Closing an energy window from both sides: 5 electrons in 6 orbitals of the radical [BeH][AlH]

The radical AlBeH₂ (SMILES [BeH][AlH]). Bond lengths in Å: Be–Al 2.21; Be–H3 1.30. We keep 5 electrons in 6 localized ROHF/def2-SVP orbitals of the doublet, and freeze the other 14. Filled in the mean field: 1 = σ(Be–H3), 2 = σ(Be–Al). Half filled: 3 = π(Be–Al). Empty: 4 = p(Be), 5 = σ*(Be–Al), 6 = σ*(Be–H3).

H = Σ h_pq E_pq + ½ Σ (pq|rs)(E_pq E_rs − δ_qr E_ps), where E_pq = a_p†a_q + b_p†b_q, and a and b annihilate up and down electrons. Our bounds are for this finite model, defined by these rounded integrals, with h_pq = h_qp, (pq|rs) = (qp|rs) = (rs|pq) and all others zero. Repulsion integrals under 10 were replaced by their mean field. All energies are in millihartree.
h11 = −1670, h22 = −1585, h33 = −1117, h44 = −1246, h55 = −1000, h66 = −1005, h12 = −36, h14 = 22, h15 = 14, h16 = 32, h23 = −24, h24 = 77, h25 = −66, h26 = −2, h34 = −85, h35 = −103, h36 = 27, h45 = 26, h46 = 8, h56 = −86
(11|11) = 569, (11|22) = 232, (11|33) = 171, (11|44) = 326, (11|55) = 231, (11|66) = 520, (22|22) = 420, (22|33) = 283, (22|44) = 299, (22|55) = 361, (22|66) = 254, (33|33) = 300, (33|44) = 225, (33|55) = 268, (33|66) = 182, (44|44) = 356, (44|55) = 287, (44|66) = 328, (55|55) = 346, (55|66) = 249, (66|66) = 514
(14|14) = 29, (16|16) = 122, (23|23) = 43, (24|24) = 23, (25|25) = 61, (26|26) = 12, (34|34) = 35, (35|35) = 26, (45|45) = 22, (46|46) = 30
(11|15) = −14, (11|16) = −108, (11|23) = 14, (11|24) = −22, (11|25) = 42, (11|26) = 22, (11|34) = 42, (11|35) = 28, (11|45) = −26, (11|56) = −14, (22|14) = −11, (22|16) = 30, (22|23) = 21, (22|24) = −21, (22|26) = −29, (22|35) = 35, (22|36) = −14, (22|45) = −16, (22|46) = −16, (33|16) = 16, (33|23) = −26, (33|25) = −19, (33|26) = −13, (33|34) = −35, (33|46) = −11, (44|16) = 30, (44|23) = 19, (44|24) = −15, (44|25) = 47, (44|34) = 40, (44|35) = 38, (44|45) = −14, (55|16) = 29, (55|23) = 23, (55|26) = −23, (55|35) = 25, (55|36) = −10, (66|16) = −108, (66|23) = 19, (66|24) = −20, (66|25) = 46, (66|26) = 18, (66|34) = 42, (66|35) = 32, (66|45) = −23, (66|56) = −14
(14|24) = 13, (14|45) = 11, (14|46) = 27, (23|25) = 20, (23|34) = 26, (23|45) = 12, (23|46) = 10, (24|45) = 19, (24|46) = 15, (25|34) = 26, (25|35) = 19, (25|56) = −10, (34|35) = 15, (34|46) = 10, (45|46) = 12

We want a narrow window on the energy E of the lowest doublet. Is the lower bound or the trial state more at fault? The variational 2-RDM (two-electron reduced density matrix) lower bound, or bootstrap, is a semidefinite program. Its unknowns are the one- and two-body moments (expectation values), and it minimizes ⟨H⟩ under conditions that the true state meets. The moments that it finds, the minimizer, need not be those of any state. They can be taken real, and averaged over spin rotations. For an open shell, averaging over rotations makes the program smaller but the bound weaker. We start with the sum rules ⟨N⟩ = 5, ⟨E_pq N⟩ = 5⟨E_pq⟩ and ⟨S²⟩ = ¾, and with ⟨O†O⟩ ≥ 0 for every O that removes two electrons (the P condition), adds two (Q) or moves one (G). At each step we try further conditions, going on to larger ones, up to a limit, if none gains much. We shortlist them by their results, and from that list keep the cheapest that gains at least three quarters as much as the best. We then try some larger trial states, and take the smallest that would gain more than that condition did. As if full CI were out of reach, we allow at most 178 coefficients.

For orbital 1, say, α1 = a1†a1, β1 = b1†b1, α1′ = 1 − α1, n1 = E11, m1 = 2 − n1, S1 is its spin, and z1, s1 and d1 project on zero, single and double occupation. A configuration lists the number of electrons in each orbital. The upper bound comes from a cheap configuration-interaction (CI) trial state, here CI in the configurations 221000, 021002, 201020 and 211100, at −4861.769. Its main configurations, with their weights rounded down, are 221000 98.2%, 021002 0.77%, 211100 0.63%, 201020 0.30%. We start from the minimizer's likeliest configuration, and add others, now and later, in order of their gains in perturbation theory. Numbers are computed in floating point unless they are called proved. Proved bounds are rounded outwards. Unproved energies and gains can be off by 1 in their last digit, as we round them so that they add up. Working uses the printed numbers, an expectation value given without working uses the unrounded moments, and a 0 may be a small number rounded.

Step 1. P, Q and G give −4870.794, which leaves a gap of 9.025. We show a few of the moments, rounded, in units of 10⁻⁴. We mostly pick ones that differ a lot from the trial state's, or that a test below depends on.
moment | meaning | trial state | minimizer
n4 | electrons in p(Be) | 64 | 259
s3 | π(Be–Al) singly occupied | 10000 | 9887
m1n4 | holes in σ(Be–H3) times electrons in p(Be) | 0 | 268
m1n6 | holes in σ(Be–H3) times electrons in σ*(Be–H3) | 308 | 368
S1·S2 | spin correlation of σ(Be–H3) and σ(Be–Al) | 0 | 15
S1·S3 | spin correlation of σ(Be–H3) and π(Be–Al) | 0 | 37
E52E43 | electrons from σ(Be–Al) to σ*(Be–Al) and from π(Be–Al) to p(Be) | 0 | −661
Against the trial state, the minimizer changes the terms of H that move no electrons by +12.91. Among the others, it saves most on moving two electrons from σ(Be–Al) and π(Be–Al) to p(Be) and σ*(Be–Al) (−3.44), then an electron from σ(Be–Al) to p(Be) (−2.86), then a pair from σ(Be–H3) to p(Be) (−2.64).

Erdahl's T1 condition is ⟨O†O + OO†⟩ ≥ 0 for any sum O of products of three annihilators. The three-body terms cancel. T2 is like T1, but for products of a creator followed by two annihilators. The negative eigenvalues of the whole T1 matrix, over spin orbitals, add up to −1219 in those units, with most weight on products of the orbitals 235 (15%), 234 (13%), 146 (12%) and 134 (7%). Those of T2 add up to −5480, led by 4†34 (5%), 2†23 (5%), 2†24 (4%) and 2†16 (3%).

To find the numbered tests, we scan thousands of simple inequalities at the minimizer, and pick a few that it breaks, favouring short ones with a large estimated gain.

(1) An odd number of electrons in σ(Be–H3), p(Be) and σ*(Be–H3) leaves a net spin. With Y = m1 − n4 − n6 + 1 and T = S1 − S4 + S6, Y + 2Tz is odd, so its square is at least 1, and averaging over rotations gives 3Y² + 4T² ≥ 3.
⟨Y²⟩ = ⟨1 + 3 m1 − n4 − n6 + 2 z1 + 2 d4 + 2 d6 − 2 m1n4 − 2 m1n6 + 2 n4n6⟩ = 10000 + 3(244) − 259 − 189 + 2(111) + 2(72) + 2(91) − 2(268) − 2(368) + 2(105) = 9770
⟨T²⟩ = ⟨¾ s1 + ¾ s4 + ¾ s6 − 2 S1·S4 + 2 S1·S6 − 2 S4·S6⟩ = ¾(21) + ¾(114) + ¾(8) − 2(10) + 2(1) − 2(5) ≈ 79
⟨3Y² + 4T² − 3⟩ = 3(9770) + 4(79) − 30000 = −374, which is impossible. The trial state gives 0.

(2) While σ(Be–H3) holds one electron, the other orbitals have spin 0 or 1, to make ½ in all. Then S1·S = ½(S² + S1² − (S − S1)²) is ¾ or −¼. So S1·S ≤ ¾ s1.
⟨S1·S⟩ = ⟨¾ s1 + S1·S2 + S1·S3 + S1·S4 + S1·S5 + S1·S6⟩ = ¾(21) + 15 + 37 + 10 + (−2) + 1 ≈ 77
⟨¾ s1 − S1·S⟩ = ¾(21) − 77 ≈ −61, which is impossible. The trial state gives 0.

Braces limit O to some orbitals. Three sets in braces give the orbitals for each of O's three factors. Doublet or quartet limits O to that spin. We can ask that a few orbitals have a positive reduced density matrix, with only the electron numbers and spins that the other orbitals can complete. Its higher moments are new unknowns, shared with any other condition on those orbitals.
A condition's cost is its number of Lagrange multipliers: one for an equation or inequality, and r(r + 1)/2 for each spin block with r rows, which makes 2034 for P, Q and G. Its least eigenvalue is that of its matrix at the current minimizer, in the moments' units, with a row for each distinct product of operators. Its gain is the rise in the bound when we add it and solve again. A density matrix has a row for each allowed state. Higher moments are chosen to make the least eigenvalue as large as possible, even where kept conditions share them.
To search for good orbitals for a type of condition, we estimate the gains of many choices, solve with up to three of the most promising, and list the best. Other candidates may just take the orbitals of a numbered test. In all we solve with 12 conditions, and list 6.
condition | cost | least eigenvalue | gain
(1) alone | 1 | – | 0.144
(2) alone | 1 | – | 0.172
doublet T2 on {1,2}†{6}{1,2} | 36 | −28 | 0.299
T1 on {1,4,6} | 37 | −24 | 0.286
density matrix of {1,4,6} | 104 | −3.1 | 0.429
T2 on {1,2}†{1,2}{3,6} | 172 | −51 | 0.406
We keep the density matrix of {1,4,6}, and the gap falls to 8.596.

We can also lower the upper bound. The trial state has 5 coefficients, one for each spin-adapted configuration, and we try some with more.
trial state | coefficients | fall in energy
CI with a fixed number of electrons in each group of orbitals (2 in {1,6}, 2 in {2,4}, 1 in {3,5}) | 34 | −0.991
multireference CISD (up to two electrons moved from 221000 or 021002) | 130 | 5.227
multireference CISD (up to two electrons moved from 221000, 021002 or 211100) | 170 | 5.256
CISDT (up to three electrons moved from 221000) | 172 | 5.121
We move to multireference CISD (up to two electrons moved from 221000 or 021002), at −4866.996, and the gap falls to 3.369.

Step 2.
moment | meaning | trial state | minimizer
z1 | σ(Be–H3) empty | 89 | 112
m1m2 | holes in σ(Be–H3) times holes in σ(Be–Al) | 11 | 212
S1·S3 | spin correlation of σ(Be–H3) and π(Be–Al) | 0 | 42
S3·S6 | spin correlation of π(Be–Al) and σ*(Be–H3) | 0 | 31
E42 | an electron from σ(Be–Al) to p(Be) | 106 | 91

The negative eigenvalues of T1 add up to −1136, led by 235 (14%), 234 (14%), 146 (10%) and 136 (7%). Those of T2 add up to −4919, led by 4†34 (6%), 2†23 (5%), 2†24 (4%) and 4†25 (4%).

(3) The spin of π(Be–Al) can couple to σ(Be–H3) only while that holds one electron, and S1·S3 is −¾ in a singlet and ¼ in a triplet. So S1·S3 ≤ ¼ s1.
⟨¼ s1 − S1·S3⟩ = ¼(44) − 42 = −31, which is impossible. The trial state gives 2.2.

(4) Let T = S1 + S6, the spin of σ(Be–H3) and σ*(Be–H3), and R = S − T. They must couple to spin ½, so T·S = ½(S² + T² − R²) is 0 if T² = 0, and otherwise has these ranges: T² = ¾, −¼ to ¾; T² = 2, −½ to 1. So T² − T·S ≥ 0.
⟨T·R⟩ = ⟨S1·S2 + S1·S3 + S1·S4 + S1·S5 + S2·S6 + S3·S6 + S4·S6 + S5·S6⟩ = 16 + 42 + (−2) + (−3) + (−2) + 31 + (−1) + (−3) = 78
With T·S = T² + T·R, ⟨T² − T·S⟩ = ⟨−T·R⟩ = −78, which is impossible. The trial state gives 7.7.

We solve with 12 conditions, and list 7.
condition | cost | least eigenvalue | gain
(4) alone | 1 | – | 0.277
(4) for every choice of orbitals | 15 | – | 0.297
(3) for every choice of orbitals | 30 | – | 0.168
T1 on {1,3,6} | 37 | −31 | 0.083
doublet T1 on {6}{1,4}{2,3,4,6} | 91 | −39 | 0.396
T2 on {1,2}†{1,2}{3,6} | 172 | −57 | 0.273
T2 on {1,2,3,4}†{3}{2,3,4} | 246 | −43 | 0.480
We keep doublet T1 on {6}{1,4}{2,3,4,6}, and the gap falls to 2.973.

trial state | coefficients | fall in energy
the same CI with 101210, 200210 and 001220 added | 134 | 0.016
the same CI with 101210, 200210, 001220, 200120, 101120, 110111, 101201 and 110210 added | 146 | 0.028
multireference CISD (up to two electrons moved from 221000, 021002 or 211100) | 170 | 0.029
The condition gained more, so the trial state stays.

Step 3.
moment | meaning | trial state | minimizer
z2 | σ(Be–Al) empty | 47 | 73
m1m2 | holes in σ(Be–H3) times holes in σ(Be–Al) | 11 | 210
m1n5 | holes in σ(Be–H3) times electrons in σ*(Be–Al) | 5 | 145
S1·S2 | spin correlation of σ(Be–H3) and σ(Be–Al) | −5 | 13
E42 | an electron from σ(Be–Al) to p(Be) | 106 | 90
Against the trial state, the minimizer changes the terms of H that move no electrons by +5.24. Among the others, it saves most on moving an electron from σ(Be–Al) to p(Be) (−1.59), then a pair from σ(Be–Al) to σ*(Be–Al) (−1.22), then a pair from σ(Be–H3) to p(Be) (−0.96).

The negative eigenvalues of T1 add up to −790, led by 234 (18%), 235 (17%), 224 (7%) and 245 (7%). Those of T2 add up to −4002, led by 4†34 (6%), 2†23 (5%), 5†24 (4%) and 4†25 (4%).

(5) This tests the amplitude for moving an electron from π(Be–Al) to σ*(Be–Al) with the T2 operators u = b2†a2a3, v = b2†a2a5 and w = b4†a3a4, writing (u,v) for ⟨u†v + vu†⟩.
(u,u) = ⟨α2β2′α3 + α2′β2α3′⟩ = ⟨½ m2 − z2 + ⅔ S2·S3⟩ = ½(228) − 73 + ⅔(−79) ≈ −11.7, which is already impossible
(v,v) = ⟨α2β2′α5 + α2′β2α5′⟩ = ⟨½ m2 − z2 + ⅔ S2·S5⟩ = ½(228) − 73 + ⅔(−14) ≈ 32
(w,w) = ⟨α3α4β4′ + α3′α4′β4⟩ = ⟨½ n4 − d4 + ⅔ S3·S4⟩ = ½(224) − 58 + ⅔(−64) ≈ 11.3
(u,v) = ⟨−a5†a3α2′ + a5†a3β2′⟩ = ⟨⅙ E53m2 − ⅓ E52E23⟩ = ⅙(58) − ⅓(108) ≈ −26.3
(u,w) = ⟨a2†b4†b2a4⟩ = ⟨−⅔ S2·S4⟩ = −⅔(21) = −14
(v,w) = 0
For O = 2u + v + w, (O,O) = 4(−11.7) + 32 + 11.3 + 4(−26.3) + 4(−14) + 2(0) ≈ −165, which is impossible. The trial state gives 69.

(6) Let T = S1 + S5 + S6, the spin of σ(Be–H3), σ*(Be–Al) and σ*(Be–H3), and R = S − T. They must couple to spin ½, so T·S = ½(S² + T² − R²) is 0 if T² = 0, and otherwise has these ranges: T² = ¾, −¼ to ¾; T² = 2, −½ to 1; T² = 15/4, −¾ to 5/4. So T² − T·S ≥ 0.
⟨T·R⟩ = ⟨S1·S2 + S1·S3 + S1·S4 + S2·S5 + S3·S5 + S4·S5 + S2·S6 + S3·S6 + S4·S6⟩ = 13 + 16 + 1 + (−14) + 8 + 3 + 0 + 13 + (−1) = 39
With T·S = T² + T·R, ⟨T² − T·S⟩ = ⟨−T·R⟩ = −39, which is impossible. The trial state gives 25.1. Mixing in 39/64.1 ≈ 61% of the trial state would repair it, so alone it can close at most that much of the gap.

We solve with 12 conditions, and list 7.
condition | cost | least eigenvalue | gain
(6) alone | 1 | – | 0.085
(6) for every choice of orbitals | 10 | – | 0.085
T2 on {2,4}†{2,4}{3,5} | 172 | −41 | 0.356
doublet T2 on {2,3,4,5}†{3}{2,3,4} | 210 | −20 | 0.080
doublet T1 on {2,3,4,5} | 210 | −28 | 0.853
T1 on {2,3,4,5} | 220 | −28 | 0.861
T2 on {1,2,3,4}†{3}{2,3,4} | 246 | −35 | 0.326
We keep doublet T1 on {2,3,4,5}, and the gap falls to 2.120.

trial state | coefficients | fall in energy
the same CI with 101210, 200210 and 001220 added | 134 | 0.016
the same CI with 101210, 200210, 001220, 200120, 101120, 110111, 101201 and 110210 added | 146 | 0.028
multireference CISD (up to two electrons moved from 221000, 021002 or 211100) | 170 | 0.029
The condition gained more, so the trial state stays.

Step 4.
moment | meaning | trial state | minimizer
d6 | σ*(Be–H3) doubly occupied | 81 | 89
m1m2 | holes in σ(Be–H3) times holes in σ(Be–Al) | 11 | 159
m2n6 | holes in σ(Be–Al) times electrons in σ*(Be–H3) | 8 | 107
S3·S6 | spin correlation of π(Be–Al) and σ*(Be–H3) | 0 | 9
E41² | a pair from σ(Be–H3) to p(Be) | −525 | −798

The negative eigenvalues of T1 add up to −455, led by 234 (10%), 235 (10%), 146 (9%) and 136 (8%). Those of T2 add up to −2500, led by 4†34 (5%), 2†16 (3%), 2†23 (3%) and 4†25 (3%).

(7) W = S5·S6 − 3 S3·S6 vanishes unless σ*(Be–H3) has an unpaired electron. If only orbital 5 has one too, W ≥ −¾, and if only 3 has, W ≥ −¾. If both have, W is −½ in the quartet and ½ ± ½√13 in the doublets. So, rounding down, W ≥ −(11/8) s6.
⟨(11/8) s6 + S5·S6 − 3 S3·S6⟩ = (11/8)(10) + (−6) − 3(9) = −19.25, which is impossible. The trial state gives 4.1.

T2′ extends T2 by letting each of its two squares add its own single annihilators, on any of the same orbitals, to O.
We solve with 21 conditions, and list 9.
condition | cost | least eigenvalue | gain
density matrix of {3,5,6} | 104 | −1.9 | 0.061
T1 on {2,3,4,5} | 220 | −3.3 | 0.008
doublet T1 on {1,2}{3,5}{1,2,3,6} | 253 | −22 | 0.093
T2 on {6}†{3,4,5}{2,3,4,6} | 255 | −22 | 0.069
T2′ on {1,2,6} | 606 | −21 | 0.099
density matrix of {2,3,4,5} | 846 | −0.60 | 0.849
T1 on {2,3,4,5,6} | 875 | −18 | 0.333
doublet T2 on {1,5,6}†{1,3,5}{3,5,6} | 903 | −30 | 0.076
quartet T2 on {1,2,3,4,5,6}†{2,4,5,6}{3,4,5,6} | 1830 | −24 | 0.550
The last addition has cut the gain of T1 on {2,3,4,5} from 0.861 to 0.008. We keep the density matrix of {2,3,4,5}, and the gap falls to 1.271.

trial state | coefficients | fall in energy
the same CI with 101210, 200210 and 001220 added | 134 | 0.016
the same CI with 101210, 200210, 001220, 200120, 101120, 110111, 101201 and 110210 added | 146 | 0.028
multireference CISD (up to two electrons moved from 221000, 021002 or 211100) | 170 | 0.029
The condition gained more, so the trial state stays.

We stop here, at our limit of four steps.

These four additions cost 1251. Leaving out each addition in turn would lose 0.442, 0.232, 0.000 and 0.849. So doublet T1 on {2,3,4,5} could now be dropped. For comparison, with the last trial state, P, Q and G would leave 1.225 with all of T1 at a cost of 2695, or 0.123 with all of T2′ at a cost of 30201.

For the member of the multiplet with Sz = S, which S₊ annihilates, instead of the average over rotations, P, Q and G alone would cost 5772 and leave an energy gap of 1.620.

For the conditions that we kept, the Lagrange multipliers write H as a constant plus terms with nonnegative expectation values (a sum-of-squares certificate, too long to print). Rounding them and the trial state, checking in exact arithmetic and rounding the result outwards proves −4868.268 ≤ E ≤ −4866.995.
Evaluating the certificate in the trial state shows where the remaining gap is, rounded so as to add up: 0.271 in P, 0.073 in Q, 0.572 in G, 0.093 in the density matrix of {1,4,6}, 0.109 in doublet T1 on {6}{1,4}{2,3,4,6} and 0.153 in the density matrix of {2,3,4,5}. The other condition has under 0.001. Full CI, which is affordable here, gives −4867.034, so 0.038 of the gap is the trial state's own error.